Error bounds on the quadrupole moment Θ_zz of XeH₂

XeH₂ is linear, in the order H–Xe–H along z. It has Xe–H = 1.89 Å. Ĥ is the Coulomb Hamiltonian of 10 electrons (18 more are frozen) in 10 orbitals: 3σg² 2σu² 2πu⁴ 4σg² of Hartree–Fock (RHF) in def2-TZVP (whose core potential replaces a further 28 electrons, not counted in the labels), and the span of their 5 most occupied MP2 natural virtuals. Its rounded integrals define a finite-basis problem, not the continuum one. Energies are in mEh, with totals counted from E(RHF) = −329.223 Eh. The Fock levels are 3σg −1074, 2σu −610, 2πu −507, 4σg −308, 3σu 163, 2πg 447 and 2δg 509. Percentages are uncertified weights of vectors in excitations i → a of the RHF determinant (only the largest are listed).

ψ is the lowest of 2552 ¹Ag states (in D₂h), and A is the quadrupole moment Θ_zz, ½Σq(3z² − r²) over all charges q, about the centre of nuclear charge (in ea₀²). Operators are projected on these states. Enclose ⟨A⟩ in ψ from the means E, a and standard deviations σ, Δ of Ĥ, A in trial states φ: configuration interaction with at most a given number of unpaired electrons, the seniority. A sharp floor under the second level may be used. Bounds are rounded outwards. Widths are taken from the printed bounds; other table entries, intermediate steps and diagnostics use unrounded values.

As an exception, ratios quoted in the text come from the printed numbers. Bounds on sin θ are rounded up, and the worst-case cos θ down.

The one-electron matrix of A has the rounded eigenvalues −13.55, −12.31, −1.62, −1.3 (×2), 0.24, 1.16 (×2), 1.77 (×2), and the nuclei and frozen electrons add 25.50. Filling the unrounded ones from either end with 5 pairs gives A₋ = −34.7 ≤ A ≤ A₊ = 37.7. Shell by shell, RHF gives 25.501 (nuclei and frozen electrons) − 2×0.292 (3σg) − 2×5.683 (2σu) + 4×1.162 (2πu) − 2×11.776 (4σg) ≈ −5.4. The determinant's Δ² = 2×5.65² (2σu → 3σu) ≈ 7.99², and its σ² = 358² is 29% 2πu² → 2δg², 16% 2σu 2πu → 2πg 2δg and 14% 4σg² → 3σu². The second ¹Ag level (47% 4σg² → 3σu²), rounded down, is β = 315. A verified Cholesky factorization of Ĥ − β plus a rank-one term proves that only ψ lies below it (this step needs the whole matrix, and is not timed below).

Write ψ = φ cos θ + χ sin θ, with χ ⊥ φ. Any admixture of levels above β adds to the spread of φ's energy, so (Temple, Eckart) tan θ ≤ σ/(β − E), which for seniority 0 is 240.9/(315 + 57.3): at worst, sin θ = 0.544 and cos θ = 0.8390. If B ⪰ 0 has mean b in φ, Cauchy–Schwarz gives ⟨B⟩ ≥ ⟨ψ|B|φ⟩²/b ≥ (b cos θ − Δ sin θ)²/b for a positive bracket (Weinhold). Here a = −5.15 and Δ = 7.569. For B = A + 34.7 the bracket is 29.55×0.8390 − 7.569×0.544 = 20.67, so ⟨A⟩ ≥ −34.7 + 20.67²/29.55 ≈ −20.3. For B = 37.7 − A the bracket is 42.85×0.8390 − 7.569×0.544 = 31.83, so ⟨A⟩ ≤ 37.7 − 31.83²/42.85 ≈ 14.1.

The same steps for each trial state, with the milliseconds taken to find it, give:
φ | dimension | ms | E | σ | a | Δ | sin θ ≤ | lower | upper
RHF | 1 | <0.1 | 0.0 | 358 | −5.36 | 7.99 | 0.752 | −28.7 | 26.1
seniority 0 | 252 | 2 | −57.3 | 241 | −5.15 | 7.57 | 0.544 | −20.3 | 14.1
seniority 2 | 532 | 13 | −60.1 | 236 | −4.20 | 7.31 | 0.533 | −19.0 | 14.0
seniority 4 | 1572 | 320 | −94.7 | 29.5 | −4.22 | 7.32 | 0.0719 | −5.5 | −2.9
seniority 6 | 2412 | 1100 | −95.0 | 9.29 | −4.19 | 7.31 | 0.0227 | −4.54 | −3.84

The RHF value, −5.355, is first excluded by seniority 6, and that proves that correlation in this space raises ⟨A⟩ by 0.81 to 1.52 ea₀². ⟨A⟩ is negative, as seniority 4 is the first to prove. The width at seniority 6 is 60% of 1.17, the distance from RHF's −5.36 to the uncertified true −4.19.

Diagonalization (uncertified) gives E₀ = −94.99 and ⟨A⟩ = −4.193, and locates the slack. For some of the trial states, the table compares the bound on sin θ that an exact E₀ would allow with the true value, and then shows what the error χ is made of and how much it changes ⟨A⟩:
φ | E − E₀ | Eckart's √((E − E₀)/(β − E₀)) | true sin θ | χ | cosine of χ and (A − a)φ | linear term, sin 2θ ⟨χ, Aφ⟩ | ⟨A⟩ − a
seniority 0 | 38 | 0.31 | 0.16 | 76% doubles | 0.40 | 0.99 | 0.96
seniority 2 | 35 | 0.30 | 0.15 | 91% doubles | 0.021 | 0.046 | 0.0066
seniority 4 | 0.33 | 0.029 | 0.011 | 49% triples | 0.14 | 0.023 | 0.023
seniority 6 | 0.030 | 0.0086 | 0.0033 | 96% quadruples | 0.0025 | 0.00012 | 9.6×10⁻⁵

At seniority 2, the bound on sin θ is 3.6 times the truth: it allows for an error only 410 above E₀, while the root-mean-square excitation is 1600. For seniority 2, (A − a)φ is 93% singles and χ mainly doubles, and taking the two as parallel overstates the linear term 48-fold.

With seniority 6's sin θ ≤ 0.0227, other observables are bounded too:
observable | range | RHF | a | Δ | lower | upper
spatial extent, Σr² over the 10 active electrons, about the centre of nuclear charge (in a₀²) | [53.5, 102.8] | 80.3 | 79.10 | 6.74 | 78.78 | 79.42
number of promoted electrons, the total occupation of the orbitals that RHF leaves empty | [0, 10] | 0 | 0.186 | 0.593 | 0.159 | 0.218